Positive kernels for the spin-½ chain with Heisenberg couplings (1/r)(3/4)^(r − 1) and short-range Heisenberg bonds

Each site n ∈ ℤ has a spin Sₙ of length ½ (ħ = 1), and

H = Σₙ Σᵣ J(r) Sₙ·Sₙ₊ᵣ + Σₙ [0.5 Sₙ·Sₙ₊₁],

with J(r) = (1/r)(3/4)^(r − 1) for every r ≥ 1. Bound the ground-state energy per site, e, with no cut-off on the range.

Bounds are rounded outwards (lower ones down, upper ones up), and each term of a lower bound, such as the self-energy, is rounded down. Gaps and percentages come from the printed numbers.

For a block of ℓ adjacent spins with total spin T, let Q(ℓ) = T² ≥ 0. Summed over positions, it holds each pair at distance r < ℓ with weight 2(ℓ − r), and each Sₙ² with weight ℓ. Since J = 1, 3/8, 3/16, 27/256, 81/1280, 81/2048, … is convex, the numbers a(ℓ) = [J(ℓ − 1) − 2J(ℓ) + J(ℓ + 1)]/2 are positive: a(4) = 51/2560, a(5) ≈ 0.00923, a(6) ≈ 0.00480, a(7) ≈ 0.00269, …. Per site, the sum of a(ℓ)Q(ℓ) over ℓ ≥ 4 is ½G(0) Sₙ² + Σᵣ G(r) Sₙ·Sₙ₊ᵣ, where G equals J for r ≥ 3 and continues inwards along a straight line, G(2) = 69/256, G(1) = 45/128 and G(0) = 111/256. G is called a positive kernel because this operator is nonnegative. Odd blocks have half-integer spin and Q ≥ 3/4, so it is even at least (3/4)[a(5) + a(7) + …] ≥ 0.0102.

Taking that operator out of H leaves J − G = 83/128 at r = 1 and 27/256 at r = 2, the short-range terms, and the self-energy −(111/512) Sₙ² = −333/2048. Apart from that constant, this is the sum of the translates of

K = (147/256) (S₁·S₂ + S₂·S₃) + (27/256) S₁·S₃,

and so at least K's lowest level per site. The sectors of K begin at −561/1024 ≈ −0.5479 for total spin ½ (2 multiplets) and 321/1024 ≈ 0.313 for 3/2 (1). So e ≥ −0.5479 − 0.1626 + 0.0102 = −0.7003.

A matrix-product state of bond dimension 24, with blocks of over 49 spins bounded piecewise by Cauchy–Schwarz, gives e ≤ −0.618. It has ⟨Q(4)⟩ = 0.76, ⟨Q(5)⟩ = 0.88, ⟨Q(6)⟩ = 0.83, ⟨Q(7)⟩ = 0.92 and ⟨Q(12)⟩ = 0.96. Its Σ a(ℓ)[⟨Q(ℓ)⟩ − min Q(ℓ)] over 4 ≤ ℓ ≤ 49 is 0.024, which is 29% of the gap from −0.618 down to −0.7003.

Using only blocks with ℓ ≥ 6 gives G(0), …, G(4) ≈ 0.1819, 0.1582, 0.1345, 0.1107, 0.0870, so J − G ≈ 0.8418, 0.2405, 0.0768, 0.0185. Sharing each remaining term unevenly among its copies on five spins gives

K = 0.25 S₁·S₂ + 0.4209 S₂·S₃ + 0.4209 S₃·S₄ + 0.25 S₄·S₅ + 0.1 S₁·S₃ + 0.0405 S₂·S₄ + 0.1 S₃·S₅ + 0.0384 S₁·S₄ + 0.0384 S₂·S₅ + 0.0185 S₁·S₅.

The sectors of K begin at −0.59104 for total spin ½, −0.329 for 3/2 and 0.4194 for 5/2. So e ≥ −0.5911 − 0.0683 (self-energy) + 0.0032 (odd blocks) − 0.0001 (rounding of the couplings) = −0.6563.

Below, couplings that fit in a cluster are bounded by minimizing over density matrices with equal left and right marginals. The longer ones are each set to their least value, −0.75 J(r), or absorbed in a kernel that equals J at those distances. It is the straight line, or an optimized one that may hold any squares of weighted sums of 25 adjacent spins and reweight the odd blocks. A gap is the distance to −0.618 as a fraction of |e| ≈ 0.618.

spins | ΣJ beyond the cluster | bond by bond | gap | straight line | gap | optimized | gap | its time
3 | 0.47 | −1.012 | 64% | −0.7003 | 13% | −0.698 | 13% | 0.1 s
4 | 0.29 | −0.965 | 56% | −0.7003 | 13% | −0.698 | 13% | 0.2 s
5 | 0.18 | −0.780 | 26% | −0.656 | 6.1% | −0.655 | 6.0% | 0.2 s
6 | 0.12 | −0.762 | 23% | −0.656 | 6.1% | −0.655 | 6.0% | 0.2 s
7 | 0.078 | −0.694 | 12% | −0.640 | 3.6% | −0.640 | 3.6% | 0.5 s
8 | 0.052 | −0.687 | 11% | −0.640 | 3.6% | −0.640 | 3.6% | 0.3 s
9 | 0.035 | −0.657 | 6.3% | −0.633 | 2.4% | −0.632 | 2.3% | 0.8 s
10 | 0.024 | −0.654 | 5.8% | −0.633 | 2.4% | −0.632 | 2.3% | 6 s

Altogether −0.632 ≤ e ≤ −0.618. The lower bound comes from the table's optimized entry for nine spins, by a separate certificate that is not printed. On ten spins the optimized kernel leaves a gap of 0.014, 2.6 times smaller than the 0.036 from bounding far bonds one by one. The kernels there, and the uncertified means of Sₙ·Sₙ₊ᵣ, are:

r | J | straight-line G | optimized G | mean with the optimized G | in the trial state
0 | – | 0.0314 | 0.0402 | – | –
1 | 1.0 | 0.0290 | 0.0389 | −0.451 | −0.442
2 | 0.38 | 0.0266 | 0.0369 | 0.181 | 0.171
3 | 0.19 | 0.0242 | 0.0339 | −0.159 | −0.135
4 | 0.11 | 0.0218 | 0.0303 | 0.118 | 0.090
5 | 0.063 | 0.0195 | 0.0263 | −0.127 | −0.079
6 | 0.040 | 0.0171 | 0.0222 | 0.118 | 0.061
7 | 0.025 | 0.0147 | 0.0181 | −0.159 | −0.056
8 | 0.017 | 0.0123 | 0.0142 | 0.181 | 0.046
9 | 0.011 | 0.0099 | 0.0107 | −0.451 | −0.043